A ladder of bounds on the lowest ¹A′, ³A′ and ³A″ levels of LiH₂³⁺ (triangle with sides R and 3R/2 at 60°, R = 1.25 bohr)

Two electrons move in the continuum around fixed nuclei: H(1) is a distance R from Li and H(2) is 3R/2 from it, at an angle of 60°, where R = 1.25. In atomic units Ĥ = h₁ + h₂ + 1/r₁₂, with h = −∇²/2 − 1/r_H(1) − 3/r_Li − 1/r_H(2). Energies omit the nuclear repulsion, 3/1.25 + 1/1.654 + 3/1.875 ≈ 4.605. The point group is Cs, with H(1) at (0.88, 0, 0), Li at (−0.29, −0.46, 0) and H(2) at (−0.0179, 1.39, 0). In each of the sectors ¹A′ (totally symmetric), ³A′ and ³A″ (transforming like z), the levels are E₀ ≤ E₁ ≤ …, with each multiplet counted once. Enclose E₀.

Bounds are rounded outwards (lower ones and ρ down, upper ones up). Percentage gaps come from the printed numbers.

The simplest bound unites the centres. With the hydrogen-like g_A = −∇²/2 − 5/r_A, h = (1/5)g_H(1) + (3/5)g_Li + (1/5)g_H(2), so dropping the repulsion and filling each g's shells gives at least −25 for singlets (1s²) and −15.625 for triplets (1s 2s). The states of h below −0.95 are counted by the eigenvalues above 1 of its Birman–Schwinger kernel. Expanding that in 1518 Sturmians, with a bound on the rest, shows that eigenvalue number 15 is at most 0.955, so there are only 14: 10×a′ + 4×a″. Gaussian orbitals |i⟩ approximate those, and 6×a′ + 2×a″ more allow for correlation. Bounds on their residuals prove h ≥ Σ eᵢ|i⟩⟨i| − 0.95(1 − P), where P projects on all 22. These are the main ones used below, with their radius about the centre of charge, their mean inverse distance from each kind of centre (which shows where they sit) and their e:

orbital | √⟨r²⟩ | ⟨1/r_H(1)⟩ | ⟨1/r_Li⟩ | ⟨1/r_H(2)⟩ | e
1a′ | 0.767 | 0.84 | 2.98 | 0.54 | −5.855
2a′ | 1.28 | 1.26 | 0.92 | 0.86 | −2.957
3a′ | 1.49 | 0.85 | 0.79 | 0.83 | −2.459
1a″ | 1.54 | 0.67 | 0.85 | 0.52 | −2.219
4a′ | 2.0 | 0.51 | 0.84 | 0.39 | −1.955
5a′ | 2.0 | 0.57 | 0.66 | 0.84 | −1.616
2a″ | 2.4 | 0.48 | 0.51 | 0.51 | −1.340
3a″ | 2.5 | 0.48 | 0.47 | 0.41 | −1.255
4a″ | 3.3 | 0.37 | 0.43 | 0.32 | −1.107

¹A′ has 16·17/2 (a′⊗a′) + 6·7/2 (a″⊗a″) = 157 configurations. ³A′ has 16·15/2 (a′⊗a′) + 6·5/2 (a″⊗a″) = 135 configurations. ³A″ has 16·6 (a′⊗a″) = 96 configurations. Without repulsion a configuration has its bare energy, the sum of its e. A state with an electron outside P is only known to lie above −5.855 − 0.95 = −6.805, a ceiling on every bound from these orbitals. Bazley's projection restores part of the repulsion: by Cauchy–Schwarz, 1/r₁₂ is at least the operator that is (Q r₁₂ Q)⁻¹ on a set Q of configurations and 0 elsewhere, so that replacement lowers every level.

Alone in Q, a configuration is lifted by 1/⟨r₁₂⟩, which is less than its true ⟨1/r₁₂⟩, while the others stay at their bare energies. The lowest few are:

sector | configuration | bare | ⟨r₁₂⟩ | bare + 1/⟨r₁₂⟩ | ⟨1/r₁₂⟩
¹A′ | (1a′)² | −5.855 − 5.855 = −11.710 | 0.7361 | −10.35 | 1.86
¹A′ | 1a′ 2a′ | −5.855 − 2.957 = −8.812 | 1.471 | −8.13 | 0.925
¹A′ | 1a′ 3a′ | −5.855 − 2.459 = −8.314 | 1.549 | −7.67 | 0.829
¹A′ | 1a′ 4a′ | −5.855 − 1.955 = −7.810 | 1.729 | −7.23 | 0.808
³A′ | 1a′ 2a′ | −5.855 − 2.957 = −8.812 | 1.587 | −8.18 | 0.730
³A′ | 1a′ 3a′ | −5.855 − 2.459 = −8.314 | 1.646 | −7.71 | 0.716
³A′ | 1a′ 4a′ | −5.855 − 1.955 = −7.810 | 1.786 | −7.25 | 0.667
³A′ | 1a′ 5a′ | −5.855 − 1.616 = −7.471 | 2.112 | −7.00 | 0.585
³A″ | 1a′ 1a″ | −5.855 − 2.219 = −8.074 | 1.580 | −7.44 | 0.753
³A″ | 1a′ 2a″ | −5.855 − 1.340 = −7.195 | 2.435 | −6.78 | 0.493
³A″ | 1a′ 3a″ | −5.855 − 1.255 = −7.110 | 2.477 | −6.71 | 0.469
³A″ | 1a′ 4a″ | −5.855 − 1.107 = −6.962 | 3.123 | −6.64 | 0.402

With Q made of all configurations of the lowest orbitals (8.6 s in all), each sector's first two levels are bounded as follows:

orbitals | size of Q in ¹A′ | E₀ ≥ | E₁ ≥ | size of Q in ³A′ | E₀ ≥ | E₁ ≥ | size of Q in ³A″ | E₀ ≥ | E₁ ≥
1 | 1 | −10.352 | −8.812 | 0 | −8.812 | −8.314 | 0 | −8.074 | −7.195
2 | 3 | −10.325 | −8.314 | 1 | −8.314 | −8.182 | 0 | −8.074 | −7.195
3 | 6 | −10.323 | −8.101 | 3 | −8.183 | −7.810 | 0 | −8.074 | −7.195
4 | 7 | −10.320 | −8.100 | 3 | −8.183 | −7.810 | 3 | −7.440 | −7.195
6 | 16 | −10.291 | −8.086 | 10 | −8.170 | −7.693 | 5 | −7.436 | −7.195
9 | 31 | −10.284 | −8.069 | 22 | −8.159 | −7.690 | 14 | −7.431 | −7.110
14 | 65 | −10.277 | −8.067 | 51 | −8.157 | −7.677 | 40 | −7.416 | ceiling
18 | 106 | −10.239 | −8.023 | 88 | −8.136 | −7.671 | 65 | −7.412 | ceiling
22 | 157 | −10.145 | −8.009 | 135 | −8.128 | −7.649 | 96 | −7.387 | ceiling

For a normalized ψ of K symmetrized correlated Gaussians, λ = ⟨Ĥ⟩ is an upper bound and r = (Ĥ − λ)ψ is the residual. If λ < ρ ≤ E₁, then (Ĥ − E₀)(Ĥ − ρ) ≥ 0, which gives Temple's E₀ ≥ λ − ‖r‖²/(ρ − λ). Even with half its kinetic energy, h is certified to stay above −11. So with T the electrons' kinetic energy and any s > 0, Ĥ + c ≥ (T + s)/2 for c = 22 + s/2. Dividing the product by Ĥ + c discounts the residual's short wavelengths, and gives the weighted bound E₀ ≥ λ − μ(ρ + c)/(ρ − λ) for a certified μ ≥ 2⟨r|(T + s)⁻¹|r⟩. Both norms are rounded up far enough to cover the rounding of λ.

¹A′ has ρ = −8.009, s = 5 and c = 24.5:

K | λ | ‖r‖² | μ | Temple's bound | weighted bound | seconds
4 | −9.946 | 22.9 | 0.122 | −21.8 | −10.985 | 0.08
8 | −9.992 | 13.2 | 0.0312 | −16.65 | −10.252 | 0.2
16 | −10.0039 | 7.99 | 0.00775 | −14.01 | −10.0680 | 0.3
32 | −10.00701 | 3.72 | 0.00112 | −11.87 | −10.01626 | 0.8
64 | −10.00743 | 1.44 | 0.000127 | −10.728 | −10.00848 | 2.3
128 | −10.0074761 | 0.493 | 1.21×10⁻⁵ | −10.255 | −10.0075760 | 7.5
256 | −10.0074800 | 0.308 | 2.17×10⁻⁶ | −10.162 | −10.0074980 | 26

In the last row ρ − λ = 1.9984800, so the weighted bound subtracts 2.17×10⁻⁶·16.491/1.9984800 ≤ 0.0000180.

³A′ has ρ = −7.649, s = 5 and c = 24.5:

K | λ | ‖r‖² | μ | Temple's bound | weighted bound | seconds
4 | −7.973 | 18.1 | 0.157 | −63.9 | −16.139 | 0.08
8 | −8.060 | 13.5 | 0.0869 | −41.0 | −11.623 | 0.1
16 | −8.101 | 9.09 | 0.0263 | −28.3 | −9.082 | 0.3
32 | −8.113 | 4.60 | 0.00519 | −18.03 | −8.302 | 0.6
64 | −8.1153 | 2.05 | 0.000667 | −12.52 | −8.1395 | 2.1
128 | −8.11564 | 0.860 | 8.36×10⁻⁵ | −9.96 | −8.11866 | 6.9
256 | −8.115671 | 0.362 | 1.31×10⁻⁵ | −8.892 | −8.116145 | 25

In the last row ρ − λ = 0.466671, so the weighted bound subtracts 1.31×10⁻⁵·16.851/0.466671 ≤ 0.000474.

³A″ has ρ = −6.805, s = 5 and c = 24.5:

K | λ | ‖r‖² | μ | Temple's bound | weighted bound | seconds
4 | −7.318 | 16.1 | 0.0919 | −38.8 | −10.488 | 0.1
8 | −7.355 | 7.18 | 0.0217 | −20.5 | −8.054 | 0.2
16 | −7.369 | 4.71 | 0.00641 | −15.73 | −7.571 | 0.6
32 | −7.3720 | 2.48 | 0.00138 | −11.75 | −7.4151 | 1.4
64 | −7.37266 | 1.51 | 0.000287 | −10.04 | −7.38161 | 3.8
128 | −7.37276 | 0.608 | 5.56×10⁻⁵ | −8.45 | −7.37450 | 12
256 | −7.372782 | 0.512 | 1.73×10⁻⁵ | −8.275 | −7.373322 | 41

In the last row ρ − λ = 0.567782, so the weighted bound subtracts 1.73×10⁻⁵·17.695/0.567782 ≤ 0.000540.

Here are the lower bounds together. In brackets is each one's gap to the best upper bound, relative to the ionization energy (the ion's ground energy, from a separate trial function, less this level's upper bound: −5.854 + 10.007 = 4.153 for ¹A′, −5.854 + 8.115 = 2.261 for ³A′, −5.854 + 7.372 = 1.518 for ³A″).

method | ¹A′ | ³A′ | ³A″
united centres | −25 (361%) | −15.625 (332%) | −15.625 (544%)
bare | −11.710 (41%) | −8.812 (31%) | −8.074 (46%)
Bazley, one configuration | −10.352 (8.3%) | −8.314 (8.8%) | −7.441 (4.5%)
Bazley, 22 orbitals | −10.145 (3.3%) | −8.128 (0.55%) | −7.387 (0.94%)
Temple | −10.162 (3.7%) | −8.892 (34%) | −8.275 (59%)
weighted | −10.0074980 (0.00043%) | −8.116145 (0.021%) | −7.373322 (0.036%)
E₀ ∈ | [−10.0074980, −10.0074800] | [−8.116145, −8.115671] | [−7.373322, −7.372782]

³A′ − ¹A′ is in [1.8913350, 1.8918270], and the first row whose bound on ³A′ proves that order is "bare". ³A″ − ¹A′ is in [2.6341580, 2.6347160], and the first row whose bound on ³A″ proves that order is "bare". Adding at least 4.604 for the centres puts ¹A′ above −5.404, at least 1.818 above separated ground-state Li⁺ + H⁺ + H⁺ (at most −(3 − 5/16)² ≤ −7.222, by a screened 1s² trial function). Adding at least 4.604 for the centres puts ³A′ above −3.513, at least 1.487 above separated ground-state Li²⁺ + H + H⁺ (−9/2 − 1/2 = −5). The lowest triplet is ³A′, as the same methods give ³A″ ≥ −7.373322. The last trial functions have these means, which are not bounds (Σ runs over the electrons, and equivalent centres are averaged):

state | kinetic energy | r₁₂ | 1/r₁₂ | Σ1/r_H(1) | Σ1/r_Li | Σ1/r_H(2)
¹A′ | 7.186 | 0.876 | 1.543 | 1.715 | 5.305 | 1.105
³A′ | 5.981 | 1.75 | 0.659 | 1.958 | 3.772 | 1.481
³A″ | 5.436 | 1.84 | 0.645 | 1.458 | 3.647 | 1.053